7 repelling beads joined by 11 springs

Classical beads a to g move in three dimensions. Each of the springs ab, ag, bc, bf, bg, cd, cg, de, df, ef, fg has the energy r²/2, and each of the 21 pairs of beads adds 1/r, r being their distance. Springs can cross. Enclose the lowest energy E₀.

Bounds are rounded outwards (lower ones down, upper ones up), the best c down, and energies in other dimensions up. Gaps come from the printed bounds.

For any w > 0, 1/r ≥ m(w) − wr²/2 with m = (3/2)w^(1/3), and equality at w = 1/r³. Giving each pair a weight w leaves Σ m(w) plus a quadratic form in the positions, with the matrix Ω = L − L(w), where L is the springs' graph Laplacian and L(w) that of the weights. So Ω ⪰ 0 proves E₀ ≥ Σ m(w).

Equal weights. The degrees are 2, 4, 3, 3, 2, 4, 4, and det(λ − L) = λ(λ − 4)(λ − 5)(λ⁴ − 13λ³ + 57λ² − 99λ + 56). Its lowest nonzero root, 1.1153, must cover the eigenvalue 7w of L(w), so w = 0.1593 (rounded down) and E₀ ≥ 17.07.

Paths. There are 11, 8, 2 pairs at graph distances D = 1, 2, 3. Try w = c/D³. By Cauchy–Schwarz a pair's r² is at most D times the sum of r² along a shortest path, so it loads each spring there by c/D², shared equally among such paths. The loads, divided by c, are
bf fg: 1 + (7/3)/4 + (3/4)/9 = 1.6667
cd: 1 + (7/3)/4 + (1/2)/9 = 1.6389
ef: 1 + 2/4 + 1/9 = 1.6111
df: 1 + (4/3)/4 + (1/2)/9 = 1.3889
ab ag: 1 + 1/4 + 1/9 = 1.3611
bc cg: 1 + (4/3)/4 + (1/4)/9 = 1.3611
de: 1 + 1/4 = 1.25
bg: 1
Loads up to 1 keep Ω ⪰ 0, so c ≈ 0.6000. The unrounded c gives m ≈ 1.2651, 0.6326, 0.4217 and E₀ ≥ 19.82. Testing Ω directly allows c = 0.6717, for 20.58.

Free weights. E is convex in the Gram matrix of the beads, so its minimum in 6 dimensions is easy to find, and its unrounded distances give the best w, here rounded down.
pairs | D | r | w | m
ab ag | 1 | 1.134 | 0.685 | 1.32227
bc cg | 1 | 1.149 | 0.658 | 1.30467
bf fg | 1 | 1.250 | 0.511 | 1.19922
bg | 1 | 0.881 | 1.46 | 1.70167
cd | 1 | 1.249 | 0.513 | 1.20078
de | 1 | 1.069 | 0.818 | 1.40284
df | 1 | 1.089 | 0.774 | 1.37723
ef | 1 | 1.199 | 0.58 | 1.25093
ac | 2 | 1.971 | 0.13 | 0.75987
af | 2 | 2.126 | 0.104 | 0.70540
bd dg | 2 | 1.901 | 0.145 | 0.78804
be eg | 2 | 2.391 | 0.0731 | 0.62719
ce | 2 | 2.161 | 0.099 | 0.69391
cf | 2 | 1.347 | 0.409 | 1.11344
ad | 3 | 2.895 | 0.0412 | 0.51807
ae | 3 | 3.325 | 0.0271 | 0.45055
Ω has the diagonal 0.328, 0.468, 0.533, 0.564, 0.33, 1.111, 0.468, and exact elimination finds only the positive pivots 0.328, 0.165, 0.196, 0.006, 0.02, 0.004. So E₀ ≥ 21.6574. Weights of 14 digits (<0.01 s) give 21.665903, and with the best of 150 descents in 3D,
21.665903 ≤ E₀ ≤ 21.665904.

Relative to the upper bound, the gap is 21% with equal weights, 8.5% with paths, 5.0% with the best c and under 0.0001% with free weights. The relaxed optimum spans 3 dimensions (numerically), with Σx² = 7.85, 1.40, 0.388 along its principal axes. The best energies found in 1D (25.0593) and in 2D (21.8554) obey the same bound.